Weighted clusters for the spin-1/2 XXZ model in a field on the kagome lattice with bonds across the hexagons, J = (1, 1), Δ = 3, h = 6

Spins 1/2 sit on the infinite kagome lattice with bonds across the hexagons. Its 2D cell has three sites (A1 to A3), and A2(0,1) is A2 shifted by (0,1) cells. Each cell's nine bonds form two symmetry classes:
class 1, J₁ = 1: A1–A2, A1–A2(0,1), A1–A3, A1–A3(−1,1), A2–A3, A2–A3(−1,0) (making a connected net)
class 2, J₂ = 1: A1–A1(1,0), A2–A2(1,−1), A3–A3(0,1) (diameters of the hexagons, making chains)
H = Σ J (SˣᵢSˣⱼ + SʸᵢSʸⱼ + Δ SᶻᵢSᶻⱼ) − h Σ Sᶻᵢ counts each bond once, with Δ = 3, h = 6 and ħ = 1. Bound the ground-state energy per site, e.

Bounds are rounded outwards (lower ones down, upper ones up), and a tiny safety margin can shift even round values. Gaps and percentages come from the printed numbers.

Let t₁, t₂ be the means of ⟨SˣSˣ + SʸSʸ⟩ over each class, z₁, z₂ those of ⟨SᶻSᶻ⟩ over each class and m that of ⟨Sᶻ⟩ over the sites. Then e = 2t₁ + t₂ + 6z₁ + 3z₂ − 6m. Let each bond take the field |J| from each end. One bond splits by its total Sᶻ, with levels −1.25, −0.25, −0.25, 1.75. Term by term, e ≥ −3 × 1.25 = −3.7500.

Any state bounds e from above. These repeat a unit along the given cell vectors, perhaps with commuting or disjoint gates on top, so that interval arithmetic can evaluate them on the infinite lattice.
optimized unit | repeated by | e ≤
six unentangled spins | (1,0) (1,−2) | −1.75 + 10⁻⁶
six spins with 18 commuting gates exp(−iθSᶻSᶻ), one a bond, in local axes | (1,0) (1,−2) | −1.8283
one 15-site cluster | (2,−3) (1,1) | −1.8160
one 12-site cluster joined by three 4-site gates | (2,0) (0,2) | −1.8277

For Anderson's cluster bound, spread one cell's total couplings, 6 for t₁, 3 for t₂, 18 for z₁, 9 for z₂ and −18 for m, over the matching terms in a cluster, to make an operator W. Averaged over its symmetry copies, ⟨W⟩ = 3e in the ground state, so e ≥ λ/3 for its lowest eigenvalue λ. The weights can be tuned, and other terms added with weights that cancel over equivalent places, since neither changes that average. These are six of 48 clusters tried with tuned weights, each the best trade-off of bound and simplicity in its size range, except V, picked as a weaker contrast:
I, a square with one of its twelve neighbours: A1, A3, A3(0,1), A1(1,0), A2
II, A1 with its six neighbours: A1, A1(1,0), A1(−1,0), A2, A3, A2(0,1), A3(−1,1)
III, A1 with its six neighbours and two further sites: A1, A2, A3, A2(0,1), A3(−1,1), A1(−1,0), A2(−1,1), A3(−1,0), A1(1,0)
IV, a square with eight of its twelve neighbours: A1, A3, A3(0,1), A1(1,0), A2(1,0), A2(0,1), A2, A2(1,1), A1(0,1), A3(1,0), A1(1,−1), A3(−1,1)
V, a hexagon with six of its 21 neighbours: A1, A3, A3(0,−1), A2(0,−1), A2(−1,0), A1(−1,0), A1(1,−1), A1(−1,−1), A2(1,−1), A2(−1,1), A3(−1,1), A3(−1,−1)
VI, a square with eight of its twelve neighbours and two further sites: A1, A3, A3(0,1), A1(1,0), A2(1,0), A2(0,1), A2, A2(1,1), A2(2,−1), A2(−1,2), A1(0,1), A3(1,0), A1(1,−1), A3(−1,1)

The table has certified lower bounds on e, with the number of free weights in brackets. The gap is from a row's best bound to the best trial state's energy, relative to that energy's magnitude, 1.8283.
cluster | sites | bonds by class | equal weights | tuned weights | added pair terms | added three-site terms | gap | seconds
I | 5 | 4+2 | −2.4366 | −2.1354 (6) | none free | −2.1262 (11) | 16% | 0.2
II | 7 | 6+2 | −3.4774 | −1.9821 (4) | −1.9819 (6) | −1.9779 (8) | 8.2% | 1
III | 9 | 10+4 | −2.7654 | −1.9631 (17) | −1.9371 (33) | −1.9049 (131) | 4.2% | 6
IV | 12 | 18+3 | −2.9538 | −1.9345 (3) | −1.9328 (5) | −1.9259 (14) | 5.3% | 4
V | 12 | 12+3 | −2.5327 | −2.4009 (5) | −2.1957 (11) | −2.1814 (31) | 19% | 5
VI | 14 | 18+5 | −2.7834 | −1.9028 (16) | −1.8939 (38) | not run | 3.6% | 32
On VI, tuned weights close 92% of the gap from −2.7834 and added pair terms 0.93%. The 9 sites of III beat the 12 of V by 0.2765.

Number the sites of IV from 1 to 12. Each row's terms share its weight evenly.
for | terms | equal weight | mean in a ground state of that W | tuned weight
t₁ | 1–2, 1–6, 2–5, 3–4, 3–6, 4–5 | 2 | −0.055 | 2.82
t₁ | 1–7, 1–12, 2–7, 2–11, 3–8, 3–9, 4–8, 4–10, 5–10, 5–11, 6–9, 6–12 | 4 | −0.026 | 3.18
t₂ | 1–4, 2–3, 5–6 | 3 | −0.329 | 3
z₁ | 1–2, 1–6, 2–5, 3–4, 3–6, 4–5 | 6 | −0.164 | 8.28
z₁ | 1–7, 1–12, 2–7, 2–11, 3–8, 3–9, 4–8, 4–10, 5–10, 5–11, 6–9, 6–12 | 12 | 0.0002 | 9.72
z₂ | 1–4, 2–3, 5–6 | 9 | −0.242 | 9
m | 1, 2, 3, 4, 5, 6 | −9 | 0.003 | −16.22
m | 7, 8, 9, 10, 11, 12 | −9 | 0.497 | −1.78
Equal weights let m be 0.003 on site 1 but 0.497 on the equivalent site 7. Tuning gives these two terms the weights −2.7 and −0.30, and both means become 0.166 in a mixture of the tuned W's lowest states. For total Sᶻ = 0, 1, 2, 3, 4, W's lowest levels are −5.7562, −5.8026, −5.8033, −5.7969, −5.2542, and no other sector goes below the least of them. With these rounded weights, interval Cholesky factorization proves W ≥ −5.8034, so e ≥ −1.9345.

That optimum still tells apart operators that the lattice makes equivalent. Added terms equalize the set below, the best of up to four tried, using one of the two further free weights.
added terms | mean beforehand | weight
SˣSˣ + SʸSʸ on 1–3, 1–5, 2–4, 2–6, 3–5, 4–6 | 0.055 | 0.151
SˣSˣ + SʸSʸ on 7–11, 7–12, 8–9, 8–10, 9–12, 10–11 | 0.018 | −0.151
The eight earlier weights are now 2.917, 3.083, 3, 8.058, 9.942, 9, −16.122, −1.878. With this rounding, W ≥ −5.7986, so e ≥ −1.9329, a gain of 0.0016. The table's −1.9328 comes from a separate certificate, with all five free weights tuned to seven decimals.

The best lower bound is the table's entry for VI with added pair terms, whose certificate isn't printed. So −1.8939 ≤ e ≤ −1.8283, which is 0.0783 to 0.1439 below the unentangled state's −1.75. Diagonalizing 15 sites with periods (2,−3) (1,1) gives an uncertified −1.8358.
uncertified mean | optimum of cluster VI | best trial state | difference × coefficient in e
t₁ | −0.0857 | −0.0533 | 0.0648
t₂ | −0.0982 | −0.0332 | 0.0650
z₁ | −0.0644 | −0.0756 | −0.0672
z₂ | −0.0763 | −0.0788 | −0.0075
m | 0.1682 | 0.1665 | 0.0102
The last column adds up to 0.0653, which differs from cluster VI's gap of 0.0656 owing to rounding.

Retuning cluster IV, without added terms, at other values of h gives these bounds, beside some of its uncertified means:
h | e ≥ | m
0 | −1.6333 | 0.00
2 | −1.6371 | 0.01
4 | −1.6725 | 0.08
8 | −2.2985 | 0.21
10 | −2.8706 | 0.33
14 | −4.7501 | 0.50
Used as a trial state at another h, the original ground state has energy e + (−m)(h − 6), which can't be below that row's bound. Since e ≤ −1.8283, h = 8 gives m ≤ (−2.2985 + 1.8283)/(−2) ≤ 0.236 and h = 4 gives m ≥ (−1.6725 + 1.8283)/2 ≥ 0.077.